Laser alignment of OCl₂ at 50 GW/cm²

Treat OCl₂ as a rigid rotor with polarizabilities 8.36, 4.75 and 4.37 Å³ along its principal axes of inertia a, b and c (B3LYP/def2-TZVPPD), in a linearly polarized, nonresonant laser. With no angular momentum about the polarization, a state is a function of the polarization's direction n = (x, y, z) in that frame. In GHz, with L = −i n×∇ on the unit sphere, rounded rotational constants, a coupling of 0.3163 per Å³·GW/cm² and an isotropic shift dropped,

H = 43.4 L_x² + 3.57 L_y² + 3.3 L_z² − 63.1x² − 6y².

Ignoring nuclear spin, bound the ground level E, the distance δ to the lowest level that is odd under n → −n, and the alignment ⟨x²⟩. All claims are about this model, not about experiment.

Bounds, including derived ones, are rounded outwards (lower ones down, upper ones up). Percentages come from the printed numbers.

Write X = x², Y = y² and Z = z², so that X + Y + Z = 1. Since ‖(iL_x − w·yz)ψ‖² ≥ 0, L_x² ≥ w(Z − Y) − w²YZ for any real w, and cyclically for the other axes. The choices w = (−0.022, 3.6, −3.578) give

43.4 L_x² ≥ −0.9548(Z − Y) − 0.0210056YZ,
3.57 L_y² ≥ 12.852(X − Z) − 46.2672ZX,
3.3 L_z² ≥ −11.8074(Y − X) − 42.2468772XY,

so H ≥ U ≈ −38.441X − 16.853Y − 13.807Z − 0.021YZ − 46.267ZX − 42.247XY. A quadratic on a triangle is lowest at a corner, or at a stationary point of an edge or of the inside. The corners give −38.441, −16.853 and −13.807, and the stationary points −40.969 at (0.766, 0, 0.234), −40.966 at (0.755, 0.245, 0) and −40.966 at (0.757, 0.221, 0.023). Hence E ≥ −40.97, where the potential alone gives −63.1.

The table shows what each square is worth, with the other w's optimized again. If the w's add to zero, U is the local energy of the exponential of a quadratic form, as in Barta's method. Slack is the distance to the best upper bound below, −38.24990036, relative to the zero-point energy 24.9.

choice | bound | slack
all three free | −40.97 | 11%
sum zero: (−0.022, 3.6, −3.578) | −40.97 | 11%
without 43.4 L_x² | −40.98 | 11%
without 3.57 L_y² | −47.01 | 35%
without 3.3 L_z² | −46.48 | 33%

Here the third free parameter gains almost nothing over Barta's form.

From above, |x|³ has ⟨x²⟩ = 7/9 and energy 6.87·9/5 − 63.1·7/9 − 6/9, so E ≤ −37.37, too high by 3.5% of the zero-point energy. To converge, keep the spherical harmonics of one parity up to degree J (Ritz's upper bound), and among the rest replace the potential by −63.1. That lowers H and leaves only degree J + 2 coupled, while higher degrees lie above 3.3(J + 4)(J + 5) − 63.1.

J (even, odd) | E | odd level | δ | time
0, 1 | [−54, −23] | [−44, −32] | [−21, 22] | 10 ms
2, 3 | [−39.2, −36.9] | [−38.02, −37.67] | [−1.2, 1.6] | 20 ms
4, 5 | [−38.257, −38.221] | [−37.9183, −37.9150] | [0.302, 0.342] | 20 ms
6, 7 | [−38.24993, −38.24972] | [−37.917791, −37.917779] | [0.33192, 0.33216] | 20 ms
8, 9 | [−38.24990082, −38.24990036] | [−37.917789216, −37.917789195] | [0.332111, 0.332112] | 30 ms

This passes the three squares at J = 2. Without the laser δ would be 6.87, so it is now 0.048 of that. E is concave in the coefficient 63.1 of −x², with slope −⟨x²⟩. It is at least −37.80077 at 62.5 and −38.69995 at 63.7, and at most −38.2499 midway. So (−37.80077 + 38.2499)/0.6 ≤ ⟨x²⟩ ≤ (−38.2499 + 38.69995)/0.6, and the a axis of OCl₂ has 0.7485 ≤ ⟨x²⟩ ≤ 0.7501. The last Ritz state has means (0.749, 0.126, 0.125) for (X, Y, Z), uncertified.

Gaps and ratios use the printed bounds unless stated. Intermediate decimals and uncertified values are each rounded from full precision.